Vibrational levels v = 0 to 6 of ²⁰³Tl²⁷Al

The ³Σ⁻ state of ²⁰³Tl²⁷Al, not rotating and with electron spin ignored, is modelled in cm⁻¹ on the whole line by

H = −1.196 d²/dx² + V, V = 10950y² + 300y³ + 300y⁴ + 100y⁵ + 600y⁶, y = 1 − e⁻ˣ < 1.

Here x = 1.3(r − 2.654) for a bond length r in Å, and the reduced mass 23.816 u gives the kinetic coefficient K = 1.196. V was fitted to CCSD(T)/def2-TZVPP energies from 2.39 to 3.14 Å (rms error 0.6 cm⁻¹ about its unrounded minimum) and made to keep a single well outside that range; the rounded numbers define H.

Enclose the eigenvalues E₀ < … < E₆. Could a single Morse curve have these 7 levels? All claims are about this model, not about experiment.

Bounds, including derived ones and any figure marked "at least", are rounded outwards (lower ones down, upper ones up). Unless stated otherwise, widths and differences come from the printed numbers.

A lower bound on E₆ from a trial function needs one on E₇ first. The Morse curve M = 10980(y + 0.0014)² − 5 lies under V, since V − M ≈ 4.978 − 30.74y − 30y² + 300y³ + 300y⁴ + 100y⁵ + 600y⁶ is never negative for y ≤ 1 (Sturm's theorem). Its levels, 229.5114(v + ½) − 1.196(v + ½)² − 5, are lower bounds by the min–max principle: E₀ ≥ 109.4, E₁ ≥ 336.5, E₂ ≥ 561.3, E₃ ≥ 783.6, E₄ ≥ 1003.5, E₅ ≥ 1221.1, E₆ ≥ 1436.2 and E₇ ≥ 1649.0.

As trial functions take φ_v = exp(−(95.5 − v)x − 95.9e⁻ˣ) L_v^(191 − 2v)(191.8e⁻ˣ), with L a Laguerre polynomial. They are the eigenfunctions of a Morse curve close to 10999(y + 0.00104)², and their mean energies ε and variances σ² are rational. Kato's inequalities, ε − σ²/(β − ε) ≤ E_v ≤ ε + σ²/(ε − α) for E_(v−1) ≤ α < ε < β ≤ E_(v+1), pass each level's best bound so far to its neighbour. Going down, the first step is 1441.69787 − 13.220/(1649.0 − 1441.69787) for E₆. Going up from E₀ ≤ 114.1810, the first step is 340.86004 + 4.2168/226.67904 for E₁.

v | ε | σ² | lower | upper
0 | 114.18095 | 1.901 | 114.1725 | 114.1810
1 | 340.86004 | 4.2168 | 340.8412 | 340.8787
2 | 565.35685 | 4.2999 | 565.3375 | 565.3761
3 | 787.68046 | 3.5510 | 787.6643 | 787.6965
4 | 1007.83964 | 3.5549 | 1007.8233 | 1007.8558
5 | 1225.84277 | 6.1042 | 1225.8144 | 1225.8708
6 | 1441.69787 | 13.220 | 1441.6341 | 1441.7592

Lehmann's method uses all functions at once: if (H − λ)(H − 1649.0) is negative on a j-dimensional space, at least j levels lie between λ and 1649.0, and as at most 7 lie below that, E_(7−j) > λ. Take exp(−(89.5 + k)x − 95.9e⁻ˣ) for k = 0, …, N − 1, which span φ₀ to φ₆ at N = 7. With Ritz values from above, the widths for some of the levels, in parts per million of the fundamental (226.7 cm⁻¹), are as follows. The first row is the table above, and the others are taken before rounding. Only the first row's time includes optimizing the exponents.

functions | E₀ | E₁ | E₃ | E₄ | E₅ | E₆ | time
one each | 37 | 170 | 140 | 140 | 250 | 550 | 800 ms
N = 7 | <0.001 | <0.001 | 1.0 | 18 | 44 | 230 | 9 ms
N = 11 | <0.001 | <0.001 | <0.001 | 0.0011 | 0.0068 | 2.1 | 10 ms
N = 15 | <0.001 | <0.001 | <0.001 | <0.001 | <0.001 | <0.001 | 20 ms

For v = 2 and 3, ε is provably below E_v (by up to 0.0019), so the mean alone would have been a false upper bound. The best of these enclosures for ²⁰³Tl²⁷Al, rounded outwards, are:

v | E_v | E_v − 2E_(v−1) + E_(v−2)
0 | [114.17290, 114.17291] | –
1 | [340.85824, 340.85825] | –
2 | [565.35850, 565.35851] | [−2.18510, −2.18506]
3 | [787.68231, 787.68232] | [−2.17647, −2.17643]
4 | [1007.83784, 1007.83785] | [−2.16830, −2.16826]
5 | [1225.83285, 1225.83286] | [−2.16054, −2.16050]
6 | [1441.67465, 1441.67466] | [−2.15323, −2.15319]

A Morse spectrum has equal second differences, so these levels are not one. Extrapolating it from the lowest three gives 15E₂ − 24E₁ + 10E₀ for v = 6. That lies in [1441.50850, 1441.50899], and is too low by at least 0.16 cm⁻¹.

Gaps and ratios use the printed bounds unless stated. Intermediate decimals and uncertified values are each rounded from full precision.